Glauber dynamics of the three-state Potts model on the three-leg tube

Every site of the three-leg tube (each site has 2 leg bonds and 2 rung bonds) has a colour a, b or c. A configuration's weight has a factor 3/5 per leg bond with equal colours and 2/5 per rung bond with equal colours. At rate 1 each site is redrawn given the rest. Bound the generator's least nonzero decay rate Δ, for all large periodic systems whose length is a multiple of 6 cells.

All bounds and ranges are rounded outwards (lower limits down, upper ones up).

Dobrushin's bound. A one-site difference between two coupled copies heals at rate 1. It spreads to a neighbour no faster than its influence, the total variation by which it changes that neighbour's law. So Δ ≥ 1 − Σ influence. Throughout, outside neighbours are treated as independent, even if shared or adjacent, which only adds cases. A site's law, as one neighbour (the partner) changes, with one row for each value of its odds, up to symmetry:
other neighbours | odds a:b:c without the partner | odds if the partner is a, b, c | influence
leg bond:
leg a, rung bc | 3:2:2 | 9:10:10, 15:6:10, 15:10:6 | 156/899
leg a, rung bb | 15:4:25 | 9:4:25, 75:12:125, 15:4:15 | 70/323
leg a, rung ab | 6:10:25 | 18:50:125, 6:6:25, 6:10:15 | 220/1147
leg a, rung aa | 12:125:125 | 36:625:625, 12:75:125, 12:125:75 | 25/106
rung bond:
leg ab, rung c | 3:3:2 | 6:15:10, 15:6:10, 15:15:4 | 9/31
leg ab, rung a | 6:15:25 | 12:75:125, 6:6:25, 6:15:10 | 405/1147
leg aa, rung b | 9:10:25 | 18:50:125, 9:4:25, 9:10:10 | 345/1102
leg aa, rung a | 18:125:125 | 36:625:625, 18:50:125, 18:125:50 | 75/193
Here 1 − (2·25/106 + 2·75/193) is about −0.25, so it fails.

Pairs. Minus the generator is a sum H of projectors hₓ = 1 − (conditional average over site x), which commute unless adjacent, so H² ≥ H + Σ{h,h′} over bonds. Also {h,h′} ≥ −c(h + h′), with c the two sites' maximal correlation given the rest. The largest distinct values:
bond | their odds without each other | joint weights | c²
leg | 12:125:125, 12:125:125 | [[432,7500,7500], [7500,46875,78125], [7500,78125,46875]] | 625/11236
rung | 18:125:125, 18:125:125 | [[648,11250,11250], [11250,31250,78125], [11250,78125,31250]] | 5625/37249
So the largest c on each bond equals the largest influence, and this gains nothing on Dobrushin.

Clusters. A semidefinite program shares the products in H² among the connected sets of k sites, so that each set's Σb{h,h′} + Σah is ≥ 0 for every boundary. Then Δ ≥ 1 − Σa, summed over the sets that contain a site.
k | shapes | boundary cases | Δ ≥ (each a constant) | Δ ≥ (each a depends on the neighbours) | unknowns in the latter | seconds
2 | 2 | 342 | fails (≈ −0.25) | fails (≈ −0.014) | 108 | 0.2

Upper bound. Δ ≤ ⟨H²⟩/⟨H⟩ for any test function. Take Σεₓuₓ, with u = 1, 0, 0 on a, b, c and ε having phases in multiples of π/3 whose differences have mean cosine −1 on leg bonds and −1/2 on rung bonds (averaging over the pattern's symmetric images gives every such bond that mean). With dₓ = hₓuₓ, the ratio is 1 + 2Σ_bonds Re(ε*ε′)⟨dd′⟩/Σ_sites |ε|²⟨d²⟩. Each average lies between its extremes over all boundary conditions of a surrounding patch:
patch | ⟨d²⟩ | ⟨dd′⟩ leg | ⟨dd′⟩ rung | Δ ≤
8 sites (0.02 s) | 0.162 to 0.209 | 0.0194 to 0.0308 | 0.0387 to 0.0559 | 0.630
10 sites (0.04 s) | 0.172 to 0.196 | 0.0209 to 0.0281 | 0.0415 to 0.05 | 0.575
12 sites (0.2 s) | 0.175 to 0.193 | 0.0225 to 0.0259 | 0.0419 to 0.0483 | 0.550
Per cell, the last is 1 + (−6·0.0225 − 3·0.0419)/(3·0.193). So Δ ≤ 0.550, and none of these lower bounds is positive.